Consistent marginals for the spin-1 XXZ bond-alternating chain with a field along x

Each cell n ∈ ℤ has spins aₙ and bₙ of length 1 (ħ = 1), and

H = Σₙ [−(aˣₙbˣₙ + aʸₙbʸₙ) − 1.5 aᶻₙbᶻₙ + 0.75 (bˣₙaˣₙ₊₁ + bʸₙaʸₙ₊₁) + 1.125 bᶻₙaᶻₙ₊₁ − aˣₙ − bˣₙ].

Bound the ground-state energy per cell, e, by requiring a cluster's density matrix to look translation invariant.

Gaps and percentages come from the printed, rounded numbers, unless stated otherwise.

On the consecutive sites a₁, b₁, a₂, sharing each term equally among its copies gives

K = −(aˣ₁bˣ₁ + aʸ₁bʸ₁) − (3/2) aᶻ₁bᶻ₁ + (3/4) (bˣ₁aˣ₂ + bʸ₁aʸ₂) + (9/8) bᶻ₁aᶻ₂ − (1/2) (aˣ₁ + aˣ₂) − bˣ₁,

whose translates add up to H. The lowest of the 27 levels of K is −3.41304. So e ≥ −3.414 (bounds are verified and rounded outwards). Averaged over translations, the true state has the same reduced density matrix (marginal) on a₁ and a₂, and minimizing ⟨K⟩ under that condition raises the bound to −3.173. To see what matters, each row below requires one more operator to have the same mean on all its copies in the cluster. Each was picked for its gain and simplicity, from up to 13 tried at that step. Any last rows that gained almost nothing are left out.

operator | copies' means in the previous optimal density matrix | e ≥ | part of the full gain so far
aˣₙ | 0.74, −0.37 | −3.210 | 85%
(aᶻₙ)² | 0.927, 0.861 | −3.176 | 99%

The multipliers of these conditions add terms that cancel between translates. Rounded, they give the certificate

K′ = −(aˣ₁bˣ₁ + aʸ₁bʸ₁) − 1.5 aᶻ₁bᶻ₁ + 0.75 (bˣ₁aˣ₂ + bʸ₁aʸ₂) + 1.125 bᶻ₁aᶻ₂ + 0.1 aˣ₁ − 1.1 aˣ₂ − bˣ₁ + 0.8 (aᶻ₁)² − 0.8 (aᶻ₂)².

The lowest of the 27 levels of K′ is −3.1789. So e ≥ −3.179. The last row's −3.176 uses the multipliers before rounding, and the full −3.173 uses all the conditions, in separate certificates.

On b₁…a₃, equal shares give −3.1812, and equal marginals on b₁a₂ and b₂a₃ give −3.15351.

operator | copies' means in the previous optimal density matrix | e ≥ | part of the full gain so far | lost if only this row is dropped (from unrounded values)
aˣₙ | 0.27, 0.54 | −3.1636 | 64% | 23%
bˣₙ | 0.51, 0.34 | −3.1555 | 93% | 23%
(aˣₙ)² | 0.580, 0.554 | −3.1548 | 95% | 1%
(bˣₙ)² | 0.559, 0.577 | −3.1544 | 97% | 1%

Rounded, the multipliers of these conditions give

K″ = −(aˣ₂bˣ₂ + aʸ₂bʸ₂) − 1.5 aᶻ₂bᶻ₂ + 0.375 (bˣ₁aˣ₂ + bʸ₁aʸ₂) + 0.375 (bˣ₂aˣ₃ + bʸ₂aʸ₃) + 0.5625 bᶻ₁aᶻ₂ + 0.5625 bᶻ₂aᶻ₃ − 0.6 aˣ₂ − 0.4 aˣ₃ − 0.4 bˣ₁ − 0.6 bˣ₂.

The multiplier of (aˣₙ)² rounds to zero. The multiplier of (bˣₙ)² rounds to zero. The lowest of the 81 levels of K″ is −3.15571. So e ≥ −3.1558. The last row's −3.1544 uses the multipliers before rounding, and the full −3.15351 uses all the conditions, in separate certificates.

Matrix-product states of bond dimension χ give e ≤ −3.1331 (χ = 2) and −3.1393 (χ = 4 to 32). The best product state found has −3.0461, so the correlation energy is about 0.0932. The table's three lower bounds impose no condition, equal means for the terms of H, and equal marginals. The gap from the third to −3.1393 is given relative to the correlation energy.

best cluster tried of each length | states | no condition | terms of H | marginals | gap | time
a₁b₁a₂ | 27 | −3.414 | −3.210 | −3.173 | 36% | 0.3 s
b₁…a₃ | 81 | −3.1812 | −3.1555 | −3.15351 | 15% | 0.07 s
a₁…a₃ | 243 | −3.243 | −3.1491 | −3.1422 | 3.1% | 1 s

Hence −3.1422 ≤ e ≤ −3.1393. The lower bound comes from the marginals on a₁…a₃, by a separate certificate that is not printed. On a₁…a₃, operators outside H close 70% of the gap left at −3.1491.

uncertified mean | optimum on 3 spins | on 5 | trial state
aˣₙbˣₙ + aʸₙbʸₙ | 0.199 | 0.168 | 0.158
aᶻₙbᶻₙ | 0.779 | 0.804 | 0.810
bˣₙaˣₙ₊₁ + bʸₙaʸₙ₊₁ | −0.249 | −0.167 | −0.157
bᶻₙaᶻₙ₊₁ | −0.770 | −0.803 | −0.808
aˣₙ | 0.386 | 0.371 | 0.369
bˣₙ | 0.365 | 0.370 | 0.369
(aᶻₙ)² | 0.886 | 0.904 | 0.907

The optimum has entropy 0.92 bits on a₁b₁a₂ but 1.14 on a₁, a drop that no translation-invariant state can have. On a₁…a₃ the drop is 0.29 bits.

With coefficient g on O = aˣₙ + bˣₙ, equal marginals within a₁…a₃ and freshly optimized trial states with χ ≤ 16 give:

g | e ≥ | e ≤ | product state | gap | ⟨O⟩ at the optimum | in the trial state
−0.25 | −2.8055 | −2.8004 | −2.6513 | 3.4% | 0.171 | 0.176
−0.5 | −2.8709 | −2.8669 | −2.7303 | 2.9% | 0.353 | 0.356
−1 | −3.1422 | −3.1393 | −3.0461 | 3.1% | 0.740 | 0.739
−1.5 | −3.6148 | −3.6126 | −3.5724 | 5.5% | 1.157 | 1.164
−2 | −4.3299 | −4.3206 | −4.3092 | 82% | 1.778 | 1.719